Testing the harmonic approximation for a linear rotor in an axial field

(a) A linear rotor has H = L² + V with V = −cos²θ, in units of its rotational constant. E₀ is its lowest energy. Let C be the estimate of E₀ from the harmonic approximation at the minimum of V. Prove or refute the claim E₀ ≥ C.
(b) As in (a), with V = −6 cos²θ.
(c) As in (a), with V = −10 cos²θ.

Bounds are rounded outwards (lower ones down, upper ones up), and in the proof C is rounded towards E₀. Gaps and percentages come from the rounded numbers as printed.

(a) The ground state has no node, so work among functions of θ alone. Here ∇²ψ = ψ″ + ψ′ cot θ, with weight sin θ. With c = cos θ ∈ [−1, 1], V = −c².

V is least at θ = 0, where V ≈ −1 + θ², a 2-dimensional oscillator. So C = −1 + 2 = 1.

Take ψ = 1 + c²/4, so that ψ′ = −(c/2) sin θ. Averaging over the normalized measure, ⟨cⁿ⁺²⟩/⟨cⁿ⟩ = (n + 1)/(n + 3) and odd moments vanish, so ⟨c²⟩ = 1/3, ⟨c⁴⟩ = 1/5 and ⟨c⁶⟩ = 1/7. Then
  norm = ⟨c⁴/16 + c²/2 + 1⟩ = 1/80 + 1/6 + 1 = 283/240
  kinetic = ⟨−c⁴/4 + c²/4⟩ = −1/20 + 1/12 = 1/30
  potential = ⟨−c⁶/16 − c⁴/2 − c²⟩ = −1/112 − 1/10 − 1/3 = −743/1680
and E₀ ≤ (1/30 − 743/1680)/(283/240) = −687/1981 < −0.3467. That is less than C, so the claim is false.

A valid lower bound. For real W(θ), integrating ‖ψ′ + Wψ‖² by parts gives H = A†A + U, with A = d/dθ + W and U = V + div W − W², where div W = W′ + W cot θ. As A†A ≥ 0, E₀ ≥ inf U, and a number lies under U if the difference can be written with no negative term. With W = (bc³ + ac) sin θ, U = b²c⁸ + (2ab − b²)c⁶ + (a² − 2ab + 5b)c⁴ + (−a² + 3a − 3b − 1)c² − a, and inf U is largest near a = 0.348 and b = −0.0229. For W = (7c/20 − c³/40) sin θ,
  div W = −c⁴/8 + 9c²/8 − 7/20 and W² = −c⁸/1600 + 29c⁶/1600 − 7c⁴/50 + 49c²/400
  U = c⁸/1600 − 29c⁶/1600 + 3c⁴/200 + c²/400 − 7/20
  U + 7/20 = c⁸/1600 − 29c⁶/1600 + 3c⁴/200 + c²/400 = c²(1 − c²)[c²(7/400 − c²/1600) + 1/400] ≥ 0
so E₀ ≥ −7/20 = −0.35.

So −0.3500 ≤ E₀ ≤ −0.3467, a gap of 0.51% of the zero-point energy (0.651). Numerically (uncertified) E₀ ≈ −0.34860. On the same scale the lower bound misses it by 0.22%, and the upper by 0.29%. C = 1 lies above the numerical E₀ by 207% of that scale.

(b) With c = cos θ ∈ [−1, 1], V = −6c².

V is least at θ = 0, where V ≈ −6 + 6θ², a 2-dimensional oscillator. So C = −6 + 2√6 > −1.102.

Take ψ = 1 + 2c², so that ψ′ = −4c sin θ. Averaging over the normalized measure, ⟨cⁿ⁺²⟩/⟨cⁿ⟩ = (n + 1)/(n + 3) and odd moments vanish, so ⟨c²⟩ = 1/3, ⟨c⁴⟩ = 1/5 and ⟨c⁶⟩ = 1/7. Then
  norm = ⟨4c⁴ + 4c² + 1⟩ = 4/5 + 4/3 + 1 = 47/15
  kinetic = ⟨−16c⁴ + 16c²⟩ = −16/5 + 16/3 = 32/15
  potential = ⟨−24c⁶ − 24c⁴ − 6c²⟩ = −24/7 − 24/5 − 2 = −358/35
and E₀ ≤ (32/15 − 358/35)/(47/15) = −850/329 < −2.583. That is less than C, so the claim is false.

A valid lower bound. With W = (bc³ + ac) sin θ, U = b²c⁸ + (2ab − b²)c⁶ + (a² − 2ab + 5b)c⁴ + (−a² + 3a − 3b − 6)c² − a, and inf U is largest near a = 2.29 and b = −0.629. For W = (9c/4 − 7c³/12) sin θ,
  div W = −35c⁴/12 + 17c²/2 − 9/4 and W² = −49c⁸/144 + 427c⁶/144 − 123c⁴/16 + 81c²/16
  U = 49c⁸/144 − 427c⁶/144 + 229c⁴/48 − 41c²/16 − 9/4
  U + 132/49 = (c² − 3/7)²[(1 − c²)(7/3 − 49c²/144) + 1/12] ≥ 0
so E₀ ≥ −132/49 > −2.694.

So −2.694 ≤ E₀ ≤ −2.583, a gap of 3.3% of the zero-point energy (3.40). Numerically (uncertified) E₀ ≈ −2.5997. On the same scale the lower bound misses it by 2.8%, and the upper by 0.49%. C ≈ −1.1010 lies above the numerical E₀ by 44% of that scale.

(c) With c = cos θ ∈ [−1, 1], V = −10c².

V is least at θ = 0, where V ≈ −10 + 10θ², a 2-dimensional oscillator. So C = −10 + 2√10 > −3.676.

Take ψ = 1 + 4c², so that ψ′ = −8c sin θ. Averaging over the normalized measure, ⟨cⁿ⁺²⟩/⟨cⁿ⟩ = (n + 1)/(n + 3) and odd moments vanish, so ⟨c²⟩ = 1/3, ⟨c⁴⟩ = 1/5 and ⟨c⁶⟩ = 1/7. Then
  norm = ⟨16c⁴ + 8c² + 1⟩ = 16/5 + 8/3 + 1 = 103/15
  kinetic = ⟨−64c⁴ + 64c²⟩ = −64/5 + 64/3 = 128/15
  potential = ⟨−160c⁶ − 80c⁴ − 10c²⟩ = −160/7 − 16 − 10/3 = −886/21
and E₀ ≤ (128/15 − 886/21)/(103/15) = −3534/721 < −4.901. That is less than C, so the claim is false.

A valid lower bound. With W = (bc³ + ac) sin θ, U = b²c⁸ + (2ab − b²)c⁶ + (a² − 2ab + 5b)c⁴ + (−a² + 3a − 3b − 10)c² − a, and inf U is largest near a = 3.53 and b = −1.11. For W = (19c/5 − 7c³/5) sin θ,
  div W = −7c⁴ + 78c²/5 − 19/5 and W² = −49c⁸/25 + 63c⁶/5 − 627c⁴/25 + 361c²/25
  U = 49c⁸/25 − 63c⁶/5 + 452c⁴/25 − 221c²/25 − 19/5
  U + 26/5 = (1 − c²)[(c² − 2/5)²(1721/375 − 49c²/25) + (1681/375)(c² − 79/205)²] ≥ 0
so E₀ ≥ −26/5 = −5.2.

So −5.200 ≤ E₀ ≤ −4.901, a gap of 6.0% of the zero-point energy (5.02). Numerically (uncertified) E₀ ≈ −4.9769. On the same scale the lower bound misses it by 4.4%, and the upper by 1.5%. C ≈ −3.6754 lies above the numerical E₀ by 26% of that scale.